Closed-form bounds for a C₂₄H₁₆ hydrocarbon with five hexagons in the Hubbard model

The molecule is C₂₄H₁₆, with the SMILES c1ccc(-c2ccc3ccc4ccc5ccccc5c4c3c2)cc1. Its 24 carbons, numbered in that order, have one π orbital each, and the 28 bonds are 1–2–…–22, 23–24, 1–24, 4–23, 5–22, 8–21, 11–20 and 14–19. The Hamiltonian is H = −t Σ hᵢⱼ + U Σ nᵢ↑nᵢ↓, where hᵢⱼ = Σσ (c†ᵢσ cⱼσ + h.c.) hops along a bond. Here t = 1 and U = 2, so energies are in units of t.

We bracket E₀, the lowest energy of this finite lattice model with 24 π electrons, from the bond graph and its spectrum. Working figures are rounded, while bounds come from interval arithmetic.

Bounds are rounded outwards (lower ones down, upper ones up), and working figures to the nearest. Gaps and percentages come from the printed bounds, and a percentage after “at least” is rounded down.

The graph is bipartite, with the 12 atoms 1, 3, 5, 7, 9, 11, 13, 15, 17, 19, 21 and 23 on one sublattice and 12 on the other, so by Lieb's theorem the ground state has spin 0. Its adjacency matrix A has no zero eigenvalues, and the eigenvalues are ±x, where y = x² solves y¹² − 28y¹¹ + 338y¹⁰ − … + 256 = 0. So x = 2.523, 2.260, 2.049, 1.762, 1.493, 1.414, 1.232, 1 (twice), 0.898, 0.617 and 0.539. Dropping the repulsion gives E₀ ≥ −2Σx ≥ −33.575.

At half filling the repulsion equals Σ(nᵢ − 1)². Shared equally among each atom's bonds, it leaves 28 dimers, whose lowest states are singlets at w/2 − √(w²/4 + 4), with w the mean of 2/degree over the two ends.

degrees | bonds | w | energy ≥
2 and 2 | 10 | 1 | −1.5616
2 and 3 | 12 | 5/6 | −1.6263
3 and 3 | 6 | 2/3 | −1.6943

These add up to −45.2974, worse than dropping the repulsion. Give each atom all of its repulsion and half of each hop. Its d neighbours act as one orbital with hopping √d/2, so that star's lowest energy is 0.5 − √(0.25 + d). With 16 of degree 2 and eight of degree 3, E₀ ≥ −16×1.0000 − 8×1.3028 = −26.4224.

Langer and Mattis's bound splits H − 12 by spin, into two copies of Tσ + 0.5Σsᵢ(nᵢσ − ½), where Tσ is one spin's hopping and sᵢ = 2nᵢ,−σ − 1 = ±1 is conserved. With s the diagonal matrix of those signs, each is at least −½tr√(A² + 0.25 − 0.5(As + sA)). Changing sign on one sublattice reverses only the last term, so by concavity it can be dropped:
E₀ ≥ 12 − tr√(A² + 0.25) ≈ 12 − 2(2.572 + 2.315 + 2.109 + 1.832 + 1.574 + 1.500 + 1.330 + 2×1.118 + 1.028 + 0.794 + 0.735) = −24.050, and the certified bound is E₀ ≥ −24.050.

From above, the free determinant has double occupancy 1/4 on each atom, so E₀ ≤ 12 − 2Σx ≤ −21.574.

The free determinant Φ can also be mixed with Σ(nᵢ↑ − ½)(nᵢ↓ − ½)Φ. Φ's bond orders pᵢⱼ = (sign A)ᵢⱼ run from 0.373 on 4–5 to 0.761 on 12–13. Before rounding, they have Σp⁴ = 4.214 over all pairs and Σp³ = 6.444 over bonds. By Wick's theorem the new state has norm² v = (24 + 2×4.214)/16 = 2.027, and lies (33.574 + 2×6.444)/(4v) = 5.730 above Φ. This two-state mixture has about −21.574 + 2.865 − √(2.865² + 4v), and gives E₀ ≤ −22.748.

With the two-state mixture, −24.050 ≤ E₀ ≤ −22.748, a gap of 5.7% of that state's binding energy from separate atoms. A matrix-product state of bond dimension 200 reaches −23.109, so at least 27% of that gap is on the upper side. Redoing the closed-form constructions at other U gives:

U | E₀ ≥ | ≤ free determinant | ≤ two-state mixture | gap to the best of these
0.25 | −32.117 | −32.074 | −32.096 | 0.065%
0.5 | −30.741 | −30.574 | −30.662 | 0.26%
1 | −28.228 | −27.574 | −27.909 | 1.1%
3 | −20.779 | −15.574 | −17.852 | 16%
4 | −18.182 | −9.574 | −13.084 | 39%